Ground-state bootstrap of a double well coupled to three harmonic modes

On the whole of ℝ⁴, with ħ = 1, H = ½(p_x² + p_y² + p_z² + p_w²) + V and
  V = (x² − 1)² + 2y² + 2x²y² + z² + 0.25x²z² + w² + x²w².
Bound the ground energy E₀ on both sides.

Bounds, including derived ones, are rounded outwards (lower ones down, upper ones up). Widths and growth factors come from the printed numbers, and keep two significant digits.

Expanded, V = x⁴ + 2x²y² + 0.25x²z² + x²w² − 2x² + 2y² + z² + w² + 1. The ground state is invariant under w → −w, z → −z, y → −y and x → −x. The partial derivatives of V are
  V_x = 4x³ + 4xy² + 0.5xz² + 2xw² − 4x
  V_y = 4x²y + 4y
  V_z = 0.5x²z + 2z
  V_w = 2x²w + 2w
Stationarity, ⟨[H, O]⟩ = 0, gives
  O = xp_x: ⟨p_x²⟩ = 4⟨x⁴⟩ + 4⟨x²y²⟩ + 0.5⟨x²z²⟩ + 2⟨x²w²⟩ − 4⟨x²⟩
  O = yp_y: ⟨p_y²⟩ = 4⟨x²y²⟩ + 4⟨y²⟩
  O = zp_z: ⟨p_z²⟩ = 0.5⟨x²z²⟩ + 2⟨z²⟩
  O = wp_w: ⟨p_w²⟩ = 2⟨x²w²⟩ + 2⟨w²⟩
So E₀ = ⟨ε⟩, with ε = 3x⁴ + 6x²y² + 0.75x²z² + 3x²w² − 4x² + 4y² + 2z² + 2w² + 1.

Every state has ⟨O†O⟩ ≥ 0, and the ground state also has ⟨O†[H, O]⟩ ≥ 0, as O cannot lower its energy. For O = ∂_x + W, with a polynomial W, these are ⟨P⟩ ≥ 0 and ⟨N⟩ ≥ 0, where
  P = xV_x + W² − W_x, N = ½V_xx − 2WV_x + 0.5|∇W|², and likewise in the other variables.

From below:
  O = ∂_x + 0.5x: P₁ = 4x⁴ + 4x²y² + 0.5x²z² + 2x²w² − 3.75x² − 0.5
  O = ∂_y + 2y: P₂ = 4x²y² + 8y² − 2
  O = ∂_z + 1.4z: P₃ = 0.5x²z² + 3.96z² − 1.4
  O = ∂_w + 1.4w: P₄ = 2x²w² + 3.96w² − 1.4
  ε − 0.5P₁ − 0.5P₂ − 0.5P₃ − 0.5P₄ = x⁴ + 2x²y² + 0.25x²z² + x²w² − 2.125x² + 0.02z² + 0.02w² + 3.65
This equals 2.5 + 2x²y² + 0.02z² + 0.25x²z² + 0.02w² + x²w² + vᵀGv, where the positive pivots of G's Gaussian elimination show that it is a sum of squares:
  v = (x², 1), G = [1, −1.0625; −1.0625, 1.15], pivots ≈ 1.0, 0.021
Hence E₀ ≥ 2.5.

From above:
  O = ∂_x + 3.9x: N₅ = −31.2x⁴ − 31.2x²y² − 3.9x²z² − 15.6x²w² + 37.2x² + 2y² + 0.25z² + w² + 5.605
  O = ∂_y + 3.1y: N₆ = −24.8x²y² + 2x² − 24.8y² + 6.805
  O = ∂_z + 1.6z: N₇ = −1.6x²z² + 0.25x² − 6.4z² + 2.28
  O = ∂_w + 2.2w: N₈ = −8.8x²w² + x² − 8.8w² + 3.42
  −ε − 0.1N₅ − 0.17N₆ − 0.32N₇ − 0.24N₈ = 0.12x⁴ + 1.336x²y² + 0.152x²z² + 0.672x²w² − 0.38x² + 0.016y² + 0.023z² + 0.012w² − 4.26775
This equals −4.6 + 0.016y² + 1.336x²y² + 0.023z² + 0.152x²z² + 0.012w² + 0.672x²w² + vᵀGv:
  v = (x², 1), G = [0.12, −0.19; −0.19, 0.33225], pivots ≈ 0.12, 0.031
Hence E₀ ≤ 4.6.

Give weight 1 to x, y, z and w and weight 2 to each momentum. Both conditions, for all O up to a total weight, and stationarity, for products of two such O, form a semidefinite program in the moments. Its least and greatest ⟨H⟩ bound E₀, and its duals are checked exactly. The width between the bounds is relative to the zero-point energy, E₀ − min V ≈ 3.68.

constraints | free moments | lower | upper | width | seconds
⟨V⟩ with position moments only | 14 | 0 | none | — | 0.1
weight 2, without ⟨O†[H, O]⟩ ≥ 0 | 14 | 2.53 | none | — | 0.2
weight 2 (19 operators) | 14 | 2.53 | 4.55 | 0.55 | 0.2
weight 3 (55 operators) | 40 | 3.670 | 3.84 | 0.046 | 0.6
weight 4 (140 operators) | 93 | 3.683773 | 3.6869 | 8.5×10⁻⁴ | 4
weight 5 (316 operators) | 205 | 3.6838642 | 3.6838731 | 2.4×10⁻⁶ | 46

Trial states give E₀ ≤ 3.701 (Hartree product) and E₀ ≤ 3.6838704 (15 oscillator states a variable). The bootstrap's upper bound passes the first at weight 4.

With constraints left out at weight 4, each bound's distance from the opposite end of the best interval, [3.6838642, 3.6838704], grows by the factor in brackets:

restriction | lower | upper
no O above weight 2 mixes three variables | 3.68372 (×1.5) | 3.6871 (×1.1)
⟨O†O⟩ only without momenta | 3.596 (×900) | 3.79 (×35)
⟨O†[H, O]⟩ ≥ 0 only to weight 3, stationarity kept | 3.670 (×140) | 3.84 (×51)
no O of weight 4 acts on y | 3.6820 (×19) | 3.737 (×18)
no O of weight 4 acts on w | 3.68304 (×8.5) | 3.731 (×16)

The same constraints bound other means. The further columns are uncertified.

mean of | certified at weight 4 | a loose optimum at weight 2, without ⟨O†[H, O]⟩ ≥ 0 | Hartree product state
x² | [0.4181, 0.4209] | 1.06 | 0.41
y² | [0.21403, 0.21431] | 0.25 | 0.21
z² | [0.33692, 0.33704] | 0.35 | 0.34
w² | [0.30179, 0.30217] | 0.35 | 0.30
x²y² | [0.08003, 0.08062] | 0 within 10⁻⁴ | 0.086
z²w² | [0.10198, 0.10216] | not fixed | 0.10
y²w² | [0.06520, 0.06541] | not fixed | 0.063
x⁴ | [0.4317, 0.4348] | 1.12 | 0.41
p_x² | [0.6715, 0.6772] | 0.24 | 0.67

The covariance of x² and y² is in [−0.0102, −0.0088], so they are anticorrelated. O = x − 0.1x³ − 0.06xy² − 0.02xz² − 0.05xw² has zero mean, ⟨O[H, O]⟩ ≤ 0.3656 and ⟨O²⟩ ≥ 0.3151, so E₁ − E₀ ≤ 1.161 (diagonalization gives 1.153). The variance of z is at least 0.336, so the dipole sum rule makes its polarizability at least 4 × 0.336² ≥ 0.451.